Sums of squares for the gap of a 5-state chain with a matrix-product ground state

On an infinite chain with the states |0⟩, |1⟩, |2⟩, |3⟩, |4⟩, Ω has amplitudes ⋯A(s₁)A(s₂)⋯, where
A(0) = [[0,0,1], [1,0,0], [0,−1,0]]
A(1) = [[0,2,0], [0,0,−1], [−2,0,0]]
A(2) = [[1,0,0], [0,−1,0], [0,0,1]]
A(3) = [[0,0,1], [1,0,0], [0,2,0]]
A(4) = [[0,0,2], [−1,0,0], [0,1,0]]
In H = Σhᵢ, each h = 3P₁ + P₂ + 3P₃ acts on 2 adjacent sites. The P's project on the spans of these vectors:
P₁: |03⟩ + |40⟩; |12⟩ + |33⟩; |00⟩ + |03⟩ − |34⟩; |00⟩ − |04⟩ − |12⟩; |00⟩ + |30⟩ + |44⟩; |03⟩ − |04⟩ + |30⟩; |12⟩ + |43⟩ − |44⟩; |03⟩ − 3|21⟩ − |30⟩ + |34⟩ − |40⟩
P₂: |01⟩ + |10⟩ + |13⟩ − |14⟩ + |41⟩; 2|01⟩ + |10⟩ + |14⟩ − 2|31⟩; |01⟩ − 2|10⟩ + 2|13⟩ + |31⟩ − |41⟩; |10⟩ + |14⟩ + 6|22⟩ − |31⟩ + 2|41⟩
P₃: |02⟩ + |20⟩ − |23⟩ − |32⟩; |02⟩ − |20⟩ − |24⟩ + |42⟩; |11⟩ + 2|23⟩; |02⟩ + |20⟩ + |23⟩ − |24⟩ + |32⟩ − |42⟩
Bound the bulk gap Δ.

All bounds are rounded outwards (lower ones down, upper ones up). The percentage width comes from the printed bounds.

The entries of A(s₁)A(s₂) give the 2-site states that occur in Ω:
(1,1): −2|01⟩ + 2|10⟩ + 2|13⟩ − 2|14⟩ + |22⟩ − 2|31⟩ − 4|41⟩
(1,2): −|00⟩ + 2|03⟩ + |04⟩ − 2|12⟩ + 2|21⟩ − |30⟩ + 2|33⟩ + |34⟩ − 2|40⟩ + 4|43⟩ + 2|44⟩
(1,3): |02⟩ − 2|11⟩ + |20⟩ + |23⟩ + 2|24⟩ + |32⟩ + 2|42⟩
(2,1): |02⟩ + 2|11⟩ − |20⟩ − |23⟩ + |24⟩ + |32⟩ − |42⟩
(2,2): 2|01⟩ + |10⟩ − 2|13⟩ − |14⟩ + |22⟩ + 2|31⟩ − 2|41⟩
(2,3): |00⟩ + |03⟩ + 2|04⟩ − |12⟩ + |21⟩ + |30⟩ + |33⟩ + 2|34⟩ − |40⟩ − |43⟩ − 2|44⟩
(3,1): −|00⟩ − |03⟩ + |04⟩ − 2|12⟩ − 2|21⟩ + 2|30⟩ + 2|33⟩ − 2|34⟩ + |40⟩ + |43⟩ − |44⟩
(3,2): |02⟩ − 4|11⟩ − |20⟩ + 2|23⟩ + |24⟩ − 2|32⟩ − |42⟩
(3,3): |01⟩ − 2|10⟩ − 2|13⟩ − 4|14⟩ + |22⟩ − 2|31⟩ − |41⟩
They span 9 of 25 dimensions. Products of length 2 span all 3×3 matrices and 3 sites have exactly 9 zero-energy states. So on any longer stretch those differ only by their end indices, and Ω is the infinite chain's only one.

The transfer map E(X) = ΣA(s)XA(s)ᵀ is [[1,4,6], [3,1,1], [4,6,1]] on X₁₁,X₂₂,X₃₃ and [[−1,−2,0], [0,−1,2], [−4,3,1]] on X₁₂,X₂₃,X₃₁ (likewise transposed). From (x³ + x² − 7x − 23)²(x³ − 3x² − 39x − 83) = 0 its top eigenvalue is λ = 8.632, with left eigenvector L = diag(1, 1.273, 0.9530) and right R = diag(1, 0.5148, 0.9288). The next in modulus is 3.28, so the correlation length is 1.03.

One site has density matrix [[0.12278,0,0,0.05567,0.00427], [0,0.32164,0,0,0], [0,0,0.11585,0,0], [0.05567,0,0,0.18989,0.07138], [0.00427,0,0,0.07138,0.24984]]. A single mode Σₓe^(ikx)(Oₓ − ⟨O⟩)Ω is orthogonal to Ω, so Δ is at most its energy f/S, where f and S are the Fourier sums over all x of ⟨O₀†HOₓ⟩ and of the connected Cₓ = ⟨O₀†Oₓ⟩. Cₓ and S come from unrounded values. The 9 best distinct bounds from the |s⟩⟨t|, with k the best multiple of π/2 or π/3 for each O:
O | ⟨O⟩ | C₀, C₁, C₂ | f | k | S | Δ ≤
|1⟩⟨0| | 0 | 0.123, −0.0236, 0.00826 | 0.195 − 0.0483 cos k | π | 0.184 | 1.33
|1⟩⟨1| | 0.322 | 0.218, −0.0155, 0.00707 | 0.471 + 0.0184 cos k | π | 0.270 | 1.68
|1⟩⟨2| | 0 | 0.116, 0.00301, 0.00192 | 0.1805 + 0.004066 cos k | 0 | 0.1336 | 1.39
|1⟩⟨3| | 0 | 0.190, −0.0163, −0.00383 | 0.298 − 0.0106 cos k | 2π/3 | 0.219 | 1.39
|1⟩⟨4| | 0 | 0.250, 0.0679, 0.0139 | 0.413 + 0.110 cos k | 0 | 0.442 | 1.19
|4⟩⟨0| | 0.00427 | 0.123, −0.0129, 0.00281 | 0.312 + 0.0187 cos k | π | 0.153 | 1.92
|4⟩⟨1| | 0 | 0.322, 0.0679, 0.0139 | 0.945 + 0.237 cos k | 0 | 0.514 | 2.30
|4⟩⟨2| | 0 | 0.116, 0.0103, 0.00933 | 0.3079 + 0.04043 cos k | 0 | 0.1596 | 2.19
|4⟩⟨4| | 0.250 | 0.187, −0.0215, 0.00571 | 0.512 − 0.0207 cos k | π | 0.243 | 2.20
Optimizing a plane wave of one tensor B that replaces the A's on 1, 2, 3 sites (36, 180, 900 parameters, 7 s) gives Δ ≤ 0.409, 0.344, 0.335 at k = π.

Lower bounds. Let εₘ be the least nonzero level of m consecutive terms with open ends. Terms more than 1 apart commute, so their products are ≥ 0, and ‖h‖ ≤ 3. Squaring the block and adding its translates, as Knabe did, then gives Δ ≥ (mεₘ − 3)/(m − 1), which no length below makes positive. More flexibly, a semidefinite program makes Σᵢⱼhᵢhⱼ/(m − |i − j|) − γΣhᵢ/m + Y⊗1 − 1⊗Y ≥ 0 on the block, where Y acts on the excited states of m − 1 terms, within each class of strings that they connect. Over all translates Y cancels and only distant products are missing, so H² ≥ γH and Δ ≥ γ.
m | largest matrix | εₘ ≥ | unknowns in Y | γ | seconds
2 | 47 | 0.3003 | 56 | fails (≈ −1.3) | 0.08
3 | 219 | 0.3379 | 2322 | 0.161 | 6

What mattered at m = 3. Each version of that inequality is limited by a worst block state (uncertified), whose products at distance 0, 1, … add up to about the best γ, in units of its energy. With Y = 0 it has 26, 52, 22% of its energy on successive terms, whereas Y forces equal shares.
version | % of its energy in the leading parts of h | products by distance | γ
Y = 0 | P₃: 43, P₁: 43, P₂: 14 | 2.723, −3.542, 0.235 | none
no products beyond distance 1 | P₁: 44, P₃: 34, P₂: 22 | 2.559, −3.047 | none
full | P₁: 38, P₃: 32, P₂: 30 | 2.401, −2.447, 0.207 | 0.161
The best trial state puts 35, 27, 38% of its energy in P₁, P₂, P₃.

So 0.161 ≤ Δ ≤ 0.335, a width of 52% of the upper bound. A ring of 6 sites has gap 0.329 (uncertified).